Lowest level of a dodecomino with hard, free and attractive walls

· · A · · ·
B · C D · ·
E F G H I J
K L · · · ·

In the union of these 12 unit squares, a particle has the energy ∫|∇ψ|² + ∮αψ², so that ∂ψ/∂n + αψ = 0 on the boundary. Here α = −2 along the top of D; α = 0 (free, or Neumann) along the right of L, the top of F and the right of D; and α = ∞ (hard, ψ = 0) on every other wall. Bound the lowest eigenvalue λ, in the continuum, and decide its sign. Which shared edges matter most to the lower bound?

Bounds are rounded outwards (lower ones down, upper ones up). Gaps and losses come from the printed numbers.

Along a straight run of squares, the energy per unit probability is at least the lowest level of an interval with the same length and end coefficients.

direction | runs | length | α at the ends | level ≥
along x | A, B | 1 | ∞, ∞ | 9.869
along x | CD, KL | 2 | 0, ∞ | 0.616
along x | EFGHIJ | 6 | ∞, ∞ | 0.274
along y | ACG, BEK | 3 | ∞, ∞ | 1.096
along y | DH | 2 | −2, ∞ | −3.995
along y | FL | 2 | 0, ∞ | 0.616
along y | I, J | 1 | ∞, ∞ | 9.869

No square's two runs are cheaper than H's, so slicing gives λ ≥ −3.721.

From above, try a piecewise bilinear ψ with these corner values:

 ·  ·  0  0  ·  ·  ·
 0  0  0  0 17  ·  ·
 0  0  0  2  0  0  0
 0  0  0  0  0  0  0
 0  0  0  ·  ·  ·  ·

Summed over A to L, ∫|∇ψ|² = (0 + 0 + 16 + 1036 + 0 + 0 + 16 + 16 + 0 + 0 + 0 + 0)/6 = 542/3 and ∫ψ² = (0 + 0 + 16 + 1240 + 0 + 0 + 16 + 16 + 0 + 0 + 0 + 0)/36 = 322/9. The integral of ψ² is 289/3 where α = −2. So λ ≤ −54/161 ≤ −0.3354.

Hersch's method gives each shared edge its own number p, and adds p∫ψ² over that edge to the energy on one side and −p∫ψ² on the other, which changes nothing in total. Each square then separates into intervals with these Robin coefficients at their ends (α at walls), and λ is at least the lowest square's level. The table gives each interval's two coefficients and its ground state, with rounded constants and coordinates measured within the square, and adds up the exact levels, each rounded down.

square | x ends: ground state | y ends: ground state | level ≥
A | (∞, ∞): sin(πx) | (−3.5, ∞): sinh(3.49(1−y)) | 9.869 − 12.205 = −2.336
B | (∞, ∞): sin(πx) | (−3.5, ∞): sinh(3.49(1−y)) | 9.869 − 12.205 = −2.336
C | (∞, −2.5): sinh(2.46x) | (1.8, 3.5): sin(1.85(1−y) + 0.49) | −6.072 + 3.438 = −2.634
D | (2.5, 0): cos(1.14(1−x)) | (2.2, −2): sinh(2.00y + 1.5) | 1.304 − 3.986 = −2.682
E | (∞, −2.3): sinh(2.25x) | (0.7, 3.5): sin(1.57(1−y) + 0.42) | −5.060 + 2.461 = −2.599
F | (2.3, −1.9): sinh(1.89x + 1.2) | (2, 0): cos(1.08(1−y)) | −3.579 + 1.159 = −2.420
G | (1.9, −0.5): sin(0.552x + 0.28) | (∞, −1.8): sinh(1.68y) | 0.304 − 2.819 = −2.515
H | (0.5, 3.5): sin(1.49(1−x) + 0.40) | (∞, −2.2): sinh(2.14y) | 2.224 − 4.580 = −2.356
I | (−3.5, 3.5): exp(−3.5x) | (∞, ∞): sin(πy) | −12.250 + 9.869 = −2.381
J | (−3.5, ∞): sinh(3.49(1−x)) | (∞, ∞): sin(πy) | −12.205 + 9.869 = −2.336
K | (∞, −1.9): sinh(1.80x) | (∞, −0.7): sin(0.921y) | −3.236 + 0.847 = −2.389
L | (1.9, 0): cos(1.06(1−x)) | (∞, −2): sinh(1.92y) | 1.126 − 3.668 = −2.542

Hence λ ≥ −2.682, set by D. Subdividing tightens this. Each row below uses the optimal p on its grid for the lower bound, and Rayleigh–Ritz with piecewise biquadratic functions for the upper one. The best trial state's kinetic energy is 5.56. Graded parts grow as 1:3:5:… from both ends.

parts per side | numbers p | functions | lower | upper | gap/kinetic energy | time
1 | 13 | 32 | −2.673 | −1.728 | 17% | 7 ms
2 equal | 74 | 162 | −2.546 | −1.955 | 11% | 20 ms
4 graded | 340 | 710 | −2.372 | −2.099 | 4.9% | 40 ms
8 graded | 1448 | 2958 | −2.274 | −2.153 | 2.2% | 0.1 s
16 graded | 5968 | 12062 | −2.226 | −2.174 | 0.94% | 0.6 s

The attraction pulls λ below zero, which the bilinear trial state is the first to prove.

The undivided squares give −2.673 with optimal p. Here one edge at a time is held at p = 0, a plain Neumann cut, and the others are re-optimized.

edge | size of its best p | λ ≥ | loss
C–D | 2.51 | −3.946 | 1.273
D–H | 2.29 | −2.927 | 0.254
A–C | 3.55 | −2.801 | 0.128
C–G | 1.81 | −2.759 | 0.086
H–I | 3.54 | −2.700 | 0.027
F–G | 1.97 | −2.680 | 0.007
G–H | 0.57 | −2.677 | 0.004
F–L | 2.03 | −2.673 | <0.001
E–F | 2.33 | −2.673 | <0.001
K–L | 1.94 | −2.673 | <0.001
I–J or B–E | 3.55 | −2.673 | <0.001
E–K | 0.75 | −2.673 | <0.001

The largest p, 3.55 at A–C (tied with two others), isn't the most needed: its two squares hold 2.3% of the best trial state, and those of C–D hold 99%.